Exactly solvable pieces for the spin-1 Heisenberg model on the deltoidal trihexagonal lattice, J = (−1, 1)

Spins 1 sit on the infinite deltoidal trihexagonal lattice (the dual of the tiling 3.4.6.4). Its 2D cell has six sites (A, B1 to B3, C1, C2), and B1(−1,1) is B1 shifted by (−1,1) cells. Each cell's twelve bonds form two symmetry classes:
class 1, J₁ = −1: A–B1, A–B1(−1,1), A–B2, A–B2(−1,0), A–B3, A–B3(0,1) (making a connected net)
class 2, J₂ = 1: B1–C1, B1–C2, B2–C1(0,1), B2–C2, B3–C1, B3–C2(−1,0) (making a connected net)
H = Σ J Sᵢ·Sⱼ counts each bond once, with ħ = 1. Bound the ground-state energy per site, e.

Decimal bounds are rounded outwards (lower ones down, upper ones up). Gaps and percentages come from the printed numbers.

Let cₖ be the mean of ⟨S·S⟩ over class k. The classes have 1 and 1 bonds per site, so e = −c₁ + c₂. An operator inequality on a small piece, averaged over its symmetry copies, constrains c₁ and c₂ in any state. Minimizing e under such constraints gives a lower bound. A piece's sites are numbered as listed, and a sum of spins shares its letter with its quantum number.

Single bonds allow −2 ≤ c₁, c₂ ≤ 1, so e ≥ −3, with the optimum c = (1, −2).

Stars.
(a) On the three-arm star {C1, B1, B3, B2(0,−1)}, K = S₂+S₃+S₄ and T = S₁+K give S₁·K = (1/2)T(T+1) − (1/2)K(K+1) − 1, with minimum −4 at (K, T) = (3, 2) (next −3 at (2, 1), then −2 at (1, 0)). Its three bonds of class 2 give 3c₂ ≥ −4, which the last optimum's −6 violates.
By c₁ ≤ 1 and (a), e = (−c₁) + (1/3)(3c₂) ≥ −1 − 4/3 = −7/3, now at c = (1, −4/3).

Complete multipartite pieces gain nothing, as c = (1, −4/3) still satisfies the one inequality kept for these pieces: 2c₁ + 2c₂ ≥ −6, from equal weights on the square {A, C1, B1, B3} (opposite corners first).

Trial states give upper bounds.
Put C1 and C2 down and A, B1, B2 and B3 up in every cell. Then 0 of 6 and 6 of 6 bonds are antiparallel, so c = (1, −1) and e ≤ −2.
On each antiparallel bond, with i up and j down, now apply exp(−2iθ SˣᵢSʸⱼ), and write s = sin θ, u = cos θ. These gates commute, and a partner of spin S shortens a site's mean spin by u^(2S). Summing 2S over a site's partners gives m = 0 (A), 4 (B1, B2, B3) and 6 (C1, C2). With g = uᵐ⁻¹, a gated bond's ⟨S·S⟩ is multiplied by gᵢgⱼ + s(gᵢ + gⱼ), and any other's by u^(2S) for each partner that its ends don't share:
  c₁ = u⁴
  c₂ = −u⁸ − su³ − su⁵
At s = 0.15, c ≈ (0.95551, −1.19966) and e ≤ −2.1551.

Each row keeps the pieces above it, except in the last column. Gaps run from the exact fractions above to the −2.1551 of the gated state, relative to its magnitude.
pieces added | inequalities kept for these pieces (the strongest for each left side) | e ≥ | gap | e ≥ from these and single bonds
single bonds | 4 | −3.0000 | 39% | −3.0000
stars | 5 | −2.3334 | 8.3% | −2.3334
complete multipartite pieces | 1 | −2.3334 | 8.3% | −3.0000
Of the inequalities kept in all rows together, four aren't printed above, as no bound in the table needs them.

So −2.3334 ≤ e ≤ −2.1551. The gated state leaves slack 0.0445 in c₁ ≤ 1 and 0.4010 in (a). Multiplied by 1 and 1/3, that is 25% and 75% of the gap of 0.1783. With e ≤ −2.1551, single bonds and the lettered inequalities force c₁ ≥ 0.821; −1.334 ≤ c₂ ≤ −1.155. Separable pairs have c₂ ≥ −1, so there are entangled bonds in class 2.